Band bottom of a body-centred cubic array of quantum dots with space group I4̄3m

A particle in the infinite continuum has H = −∇²/(4π²) + V. The cell is spanned by perpendicular vectors of length 1, with the extra translation (1/2, 1/2, 1/2). With centres in fractional coordinates, V = −12 in balls of radius 0.1 centred at (1/8, 1/8, 1/8), (1/8, 7/8, 7/8), (3/8, 3/8, 5/8) and (3/8, 5/8, 3/8); V = −25 in balls of radius 0.08 centred at (0.2, 0.2, 0.8), (0.2, 0.8, 0.2), (0.3, 0.3, 0.3) and (0.3, 0.7, 0.7); and V = 0 elsewhere. Bound its least energy E₀.

Bounds are rounded outwards (lower ones down, upper ones up), and each term in a sum's upper bound is rounded up. Percentage widths come from the printed numbers.

The balls fill f = 8×(4π/3)×0.1³ ≈ 0.03351 and 8×(4π/3)×0.08³ ≈ 0.01716 of the cell. So ⟨V⟩ ≈ −0.8311, its variance is σ² ≈ 14.86, and −25 ≤ E₀ ≤ −0.83. Wave vectors are listed in the reciprocal basis, so exp(2πi G·r) is periodic for integers G = (h, j, l) with h + j + l even, and |G|² = h² + j² + l². The ground state is periodic, and every wave but the constant has kinetic energy t = |G|² ≥ 2. Temple's bound fails, since 2 − 25 doesn't exceed ⟨V⟩. Capping all those t at 2 lowers H to 2 + V minus 2 times the projector on the constant. So E is a lower bound if 2 + V − E is positive, with harmonic mean at least 2. At E = −23.04 that mean is 1/(0.03351/13.04 + 0.01716/0.04 + 0.94933/25.04) ≈ 2.130.

The Fourier coefficients are V(G) = Σ V f F S, where F = 3(sin x − x cos x)/x³ at x = 2π|G| × radius, and S is the mean of exp(−2πi G·r) over the centres. Let w sum |V(G)|² over a set of equivalent G, so that by Parseval the w total σ². Off the constant, H ≥ t − 25, so by the Schur complement any E below −23 with Σ w/(t − 25 − E) ≤ ⟨V⟩ − E is a lower bound. Try E = −23.03, with F and w calculated from unrounded values:

G | count | t | x | F | S | w | w/(t − 1.97) ≤
(1, 1, 0) | 12 | 2 | 0.89, 0.71 | 0.923, 0.950 | 0.5, 0.095 | 0.6051 | 20.170
(2, 0, 0) | 6 | 4 | 1.26, 1.01 | 0.851, 0.903 | 0, −0.809 | 0.5885 | 0.290
(2, 1, 1) | 24 | 6 | 1.54, 1.23 | 0.782, 0.856 | 0.5i, −0.077 − 0.532i | 0.0540 | 0.014
(2, 2, 0) | 12 | 8 | 1.78, 1.42 | 0.718, 0.812 | 0, 0.655 | 0.623 | 0.104
(3, 1, 0) | 24 | 10 | 1.99, 1.59 | 0.657, 0.769 | −0.5, −0.25 | 1.105 | 0.138
(2, 2, 2) | 8 | 12 | 2.18, 1.74 | 0.600, 0.728 | i, −0.530 − 0.203i | 0.4715 | 0.048
(3, 2, 1) | 48 | 14 | 2.35, 1.88 | 0.546, 0.688 | 0.5i, 0.202 + 0.329i | 2.223 | 0.185
(4, 0, 0) | 6 | 16 | 2.51, 2.01 | 0.495, 0.650 | −1, 0.309 | 0.0767 | 0.006

The remaining 9.11, or 61% of σ², has t ≥ 18 and adds at most 0.569. The total, 21.524, is under ⟨V⟩ − E ≥ 22.198, so E₀ ≥ −23.03, which beats −23.04.

Now keep all waves below t = Λ, and write [g] for a function's matrix in them. Schur's bound subtracts ([V²] − [V]²)/(Λ − 25 − E) from [V]. Capping the kinetic energy at Λ replaces [V] by [1/(Λ + V − E)]⁻¹ − Λ + E, since a positive g is at least [1/g]⁻¹. Either way, E is a lower bound if t plus that matrix has no eigenvalue below E.

waves | Λ | Ritz (upper) | Schur | capped | width/(⟨V⟩ − E₀) | time
1 | 2 | −0.83 | −23.66 | −23.04 | 375% | 3 ms
13 | 4 | −1.14 | −22.63 | −21.14 | 338% | 6 ms
55 | 10 | −1.58 | −20.35 | −16.21 | 247% | 14 ms
141 | 18 | −2.68 | −16.70 | −11.81 | 154% | 76 ms
381 | 34 | −5.26 | −11.07 | −8.55 | 56% | 0.7 s
959 | 62 | −6.75 | −7.88 | −7.57 | 14% | 9.7 s

So −7.57 ≤ E₀ ≤ −6.75. The table's percentages take ⟨V⟩ − E₀ as 5.9189. From 141 waves on, the width falls about as Λ^−1.9. The Ritz state has kinetic energy 9.7, and 0.17% and 66% of its weight in the two sets of balls, which fill 3.4% and 1.7%.

Second-order perturbation theory has Σw/t ≈ 0.303 + 0.147 + 0.009 + 0.078 + 0.111 + 0.039 + 0.159 + 0.005, plus at most 0.507. Its energy, in [−2.19, −1.68], is provably too high.

At other strengths:

V scaled by | ⟨V⟩ | capped, one wave | E₀ from 381 waves
−1 | 0.83 | 0.08 | [0.330, 0.359]
0.25 | −0.21 | −4.31 | [−0.318, −0.295]
1 | −0.83 | −23.04 | [−8.55, −5.26]
4 | −3.32 | −98.04 | [−80, −53]